Lower bounds from spin-reflection positivity for a C₁₁H₁₁ radical with one hexagon in the Pariser–Parr–Pople model

The molecule is C₁₁H₁₁, with the SMILES [CH2]C1=CC(=C)C=C(C=C)C1=C. Its 11 carbons, numbered in that order, have one π orbital each, and the 11 bonds are 1–2–3–4–5, 6–7–8–9, 10–11, 2–10, 4–6 and 7–10. The Hamiltonian is H = −t Σ hᵢⱼ + U Σ nᵢ↑nᵢ↓ + Σ Vᵢⱼ(nᵢ − 1)(nⱼ − 1), where hᵢⱼ = Σσ (c†ᵢσ cⱼσ + h.c.) hops along a bond. Here t = 2.4 eV and U = 11.26 eV. The geometry is idealized as flat, with bonds of 1.4 Å, regular rings, radial bonds from the rings and 120° angles in the chains; 10–7–8–9 is trans. The last sum has each pair of atoms once. At r Å apart, Vᵢⱼ is Ohno's form U/√(1 + (Ur/14.4)²) rounded to 0.01 eV, which at the shortest distances gives 7.59 eV at 1.40 Å, 5.25 eV at 2.425 Å and 4.68 eV at 2.80 Å.

E(M) is the lowest energy of this finite lattice model with 11 π electrons and Sᶻ = M, that is, with total spin at least M. We certify these energies and the spin gap.

Bounds are rounded outwards (lower ones down, upper ones up), unless marked ≈. Differences and percentages come from the printed numbers, and errors marked < are rounded up.

Atoms 1, 3, 5, 6, 8 and 10 form one sublattice, against five in the other, and we start from half the difference, M = 1/2. Exchange particles and holes for the down spins, with a sign on one sublattice. A state becomes a 462×462 matrix W, indexed by the occupations a of six up electrons and b of six down holes. H acts as L(W) = TW + WT + D∘W, where T is the spinless hopping, ∘ multiplies entries, and D(a, b) = ½Σᵢⱼ Vᵢⱼ(aᵢ − bᵢ)(aⱼ − bⱼ) with Vᵢᵢ = 11.26 eV. Moving one electron from atom 1 to 2 costs D = 11.26 − 7.59 = 3.67 eV. The matrix V has no eigenvalue below 1.62 eV, so the cross term −a·Vb is minus a Gram matrix.

Replacing a Hermitian W by |W| can't raise that term and changes no other, so some lowest state has W₀ ⪰ 0 (Lieb). If W ≻ 0 and L(W) ⪰ eW, then E(1/2) tr(W₀W) = tr(W₀L(W)) ≥ e tr(W₀W). This matrix form of Barta's bound needs only 462×462 factorizations for 213,444 amplitudes. The Hückel levels are ±5.579, ±3.787, ±3.601, ±2.033, ±0.892 and 0 eV. W = 1 has L(W) = 2T, so the lowest six give e ≈ 2×(−15.892) = −31.784 eV. The best determinant found gives −21.20418 eV and a converged Lanczos vector −22.59411 eV. Errors below are measured from the latter, as shares of the correlation energy between the two, 1.38993 eV.

The matrix exp(−βT) is a projected spin-density-wave state, and multiplying its entries by exp(−gD), a Jastrow factor, keeps it positive (β and g are in 1/eV). With tr W² = 1 and δ = 10⁻⁷ added to the diagonal, the largest e and the Rayleigh quotient bracket E(1/2) (a dash is below −100):

β | g = 0 | g = 0.02 | g = 0.05 | g = 0.07 | g = 0.1
0.3 | [−34, −20.4] | [−25.2, −20.2] | [−24.5, −19.6] | [−24.8, −19.1] | [−25.3, −18.2]
0.5 | [–, −21.4] | [−70, −21.69] | [−25.8, −21.76] | [−23.57, −21.64] | [−24.3, −21.2]
0.7 | [–, −21.2] | [–, −21.75] | [−39, −22.13] | [−25.8, −22.20] | [−24.4, −22.05]
1.5 | [–, −20.6] | [–, −21.3] | [−67, −22.01] | [−48, −22.27] | [−38, −22.38]
3 | [–, −20.3] | [–, −21.0] | [–, −21.82] | [−99, −22.12] | [−88, −22.30]
10 | [–, −20.2] | [–, −20.9] | [–, −21.75] | [–, −22.06] | [–, −22.25]

The best lower bound here, at β = 0.5 and g = 0.07, errs by 70%, and the best upper bound, at β = 1.5 and g = 0.1, by 15%. The latter state's own lower bound is worse than that of W = 1. Lanczos vectors grown from W = 1 needn't be positive, so δ is tuned for their lower bounds.

steps | least eigenvalue of W | δ | E(1/2) ≥ | error | E(1/2) ≤ | error
4 | −0.04 | 0.1 | −26.72 | 297% | −18.531 | 292%
8 | −0.008 | 0.1 | −24.05 | 105% | −22.082 | 37%
12 | −0.005 | 0.1 | −26.08 | 251% | −22.502 | 6.6%
16 | −0.002 | 0.03 | −26.26 | 264% | −22.576 | 1.3%
24 | −3×10⁻⁴ | 0.003 | −23.33 | 53% | −22.59346 | 0.047%
32 | −10⁻⁵ | 3×10⁻⁴ | −22.682 | 6.3% | −22.59411 | <0.0008%

After 104 Lanczos steps, W's eigenvalues begin 0.889, 0.244, 0.226, 0.166 and 0.132. With δ = 10⁻⁹ it proves −22.59412 ≤ E(1/2) ≤ −22.59411 eV, in 2.7 s. Other sectors go the same way.

M | size of W | free electrons | E(M) ≥ | E(M) ≤ | E(M) − E(M − 1)
1/2 | 462 | −31.784 | −22.5942 | −22.5941 | –
3/2 | 330 | −30.000 | −21.3709 | −21.3708 | [1.2232, 1.2234]
5/2 | 165 | −25.934 | −18.5033 | −18.5032 | [2.8675, 2.8677]
7/2 | 55 | −18.732 | −13.2882 | −13.2881 | [5.2150, 5.2152]
9/2 | 11 | −11.158 | −7.5101 | −7.5100 | [5.7780, 5.7782]
11/2 | 1 | 0.000 | 0.0000 | 0.0000 | [7.5100, 7.5101]

So the ground state is a doublet, and the lowest state of higher spin is 1.2232 to 1.2234 eV above it, against 1.784 eV for free electrons.